Building the Kantorovich potential of five electrons on 8 sites of a square lattice

A finite lattice model has five electrons, at most two per site. The sites are A (0,0), B (1,0), C (2,0), D (0,1), E (1,1), F (3,1), G (1,2), H (2,2):

  A B C
  D E   F
    G H

The gate-screened pair energy 200(1/r − 1/√(r² + 36)) is rounded to w = 167, 109, 68, 58, 41, 37, 34 at squared distances r² = 1, 2, 4, 5, 8, 9, 10. A pair on one site has w = 330. The mean occupations are ρ = A 0.35, B 0.85, C 0.6, D 0.55, E 1.4, F 0.2, G 0.6, H 0.45. A plan is a mixture of configurations (lists of occupied sites) with these means, and V is the least mean repulsion of any plan. No quantum state with these occupations has less.

The pair energies are
    A   B   C   D   E   F   G   H
A 330 167  68 167 109  34  58  41
B     330 167 109 167  58  68  58
C         330  58 109 109  58  68
D             330 167  37 109  58
E                 330  68 167 109
F                     330  58 109
G                         330 167
H                             330

Given any potential u on the sites, call a configuration's repulsion minus its sum of u its net energy. If c is the lowest of the 504 net energies, averaging gives V ≥ c + Σ u_i ρ_i. Start from the potential of ρ less the one unit of charge nearest the site (its own first), rounded: u = A 379, B 506, C 371, D 443, E 632, F 239, G 427, H 319. The lowest is BDEFG, with c = 1008 − 506 − 443 − 632 − 239 − 427 = −1239, so V ≥ −1239 + 2361.35 = 1122.35.

If every lowest configuration has at most k electrons in a set S, but ρ(S) > k, raising u on S by δ gains δ(ρ(S) − k), until a fuller configuration ties. Each step scans many sets for an S with a large gain. It lists the configurations that are lowest, then one that ties with them soonest and its present net energy.
1. S = BCEGH has ρ = 3.9 but gets 3 from BDEFG. BCDEH has 4 there, at 1070 − 506 − 371 − 443 − 632 − 319 = −1201, so δ = 38. Now u = (379, 544, 409, 443, 670, 239, 465, 357), c = −1353, V ≥ 1156.55.
2. S = BE has ρ = 2.25 but gets 2 from BCDEH, BDEFG. BEEFG has 3 there, at 1318 − 544 − 670 − 670 − 239 − 465 = −1270, so δ = 83. Now u = (379, 627, 409, 443, 753, 239, 465, 357), c = −1519, V ≥ 1177.3.
3. S = ADEGH has ρ = 3.35 but gets 3 from BCDEH, BDEFG, BEEFG. ABEEH has 4 there, at 1366 − 379 − 627 − 753 − 753 − 357 = −1503, so δ = 16. Now u = (395, 627, 409, 459, 769, 239, 481, 373), c = −1567, V ≥ 1182.9.
4. S = ACFGH has ρ = 2.2 but gets 2 from ABEEH, BCDEH, BDEFG, BEEFG. ABEFG has 3 there, at 954 − 395 − 627 − 769 − 239 − 481 = −1557, so δ = 10. Now u = (405, 627, 419, 459, 769, 249, 491, 383), c = −1587, V ≥ 1184.9.
5. S = GH has ρ = 1.05 but gets 1 from ABEEH, ABEFG, BCDEH, BDEFG, BEEFG. ABEGH has 2 there, at 1111 − 405 − 627 − 769 − 491 − 383 = −1564, so δ = 23. Now u = (405, 627, 419, 459, 769, 249, 514, 406), c = −1610, V ≥ 1186.05.
6. S = ACDEG has ρ = 3.5 but gets 3 from ABEEH, ABEFG, ABEGH, BCDEH, BDEFG, BEEFG. BCDEG has 4 there, at 1179 − 627 − 419 − 459 − 769 − 514 = −1609, so δ = 1. Now u = (406, 627, 420, 460, 770, 249, 515, 406), c = −1613, V ≥ 1186.55.
7. S = ACDEFGH has ρ = 4.15 but gets 4 from ABEEH, ABEFG, ABEGH, BCDEG, BCDEH, BDEFG, BEEFG. ACEEH has 5 there, at 1161 − 406 − 420 − 770 − 770 − 406 = −1611, so δ = 2. Now u = (408, 627, 422, 462, 772, 251, 517, 408), c = −1621, V ≥ 1186.85.

The lowest configurations can now be mixed into ρ, and such a plan attains the bound:
probability | configuration | repulsion | sum of u
0.35 | BCDEG | 167 + 109 + 167 + 68 + 58 + 109 + 58 + 167 + 109 + 167 = 1179 | 2800
0.15 | ABEEH | 167 + 109 + 109 + 41 + 167 + 167 + 58 + 330 + 109 + 109 = 1366 | 2987
0.15 | ACEEH | 68 + 109 + 109 + 41 + 109 + 109 + 68 + 330 + 109 + 109 = 1161 | 2782
0.1 | BCDEH | 167 + 109 + 167 + 58 + 58 + 109 + 68 + 167 + 58 + 109 = 1070 | 2691
0.1 | BDEFG | 109 + 167 + 58 + 68 + 167 + 37 + 109 + 68 + 167 + 58 = 1008 | 2629
0.1 | BEEFG | 167 + 167 + 58 + 68 + 330 + 68 + 167 + 68 + 167 + 58 = 1318 | 2939
0.05 | ABEGH | 167 + 109 + 58 + 41 + 167 + 68 + 58 + 167 + 109 + 167 = 1111 | 2732
Hence V = 0.35·1179 + 0.15·1366 + 0.15·1161 + 0.1·1070 + 0.1·1008 + 0.1·1318 + 0.05·1111 = 1186.85, which is 692.68 below the mean field, ½Σ_ij w_ij ρ_i ρ_j ≈ 1879.53. Relative to that 692.68, the gap was 9.3% initially, 1.4% after step 2, 0.28% after step 4 and 0.043% after step 6.

Since c doesn't depend on ρ, the same u is a tangent bound for every other density:
charge moved | tangent bound | exact | an optimal plan
0.15 from D to G | 1186.85 + 0.15·55 = 1195.1 | 1195.75 | 0.35 BCDEG + 0.2 BEEFG + 0.15 ABEGH + 0.15 ACEEH + 0.05 ABEEH + 0.05 BCDEH + 0.05 BCEGH
0.2 from H to B | 1186.85 + 0.2·219 = 1230.65 | 1243.3 | 0.55 BCDEG + 0.2 ABEEH + 0.15 ABEEF + 0.05 BBEFG + 0.05 BCEEH
0.45 from E to H | 1186.85 − 0.45·364 = 1023.05 | 1040.9 | 0.3 BCDEH + 0.2 ABEGH + 0.15 ACEGH + 0.1 BCEGH + 0.1 BDEFG + 0.1 BDEFH + 0.05 BCDGH
0.6 from B to F | 1186.85 − 0.6·376 = 961.25 | 1035.9 | 0.4 CDEFG + 0.2 ACEEH + 0.15 AEEFH + 0.15 BDEFG + 0.05 BEEFH + 0.05 BEFGH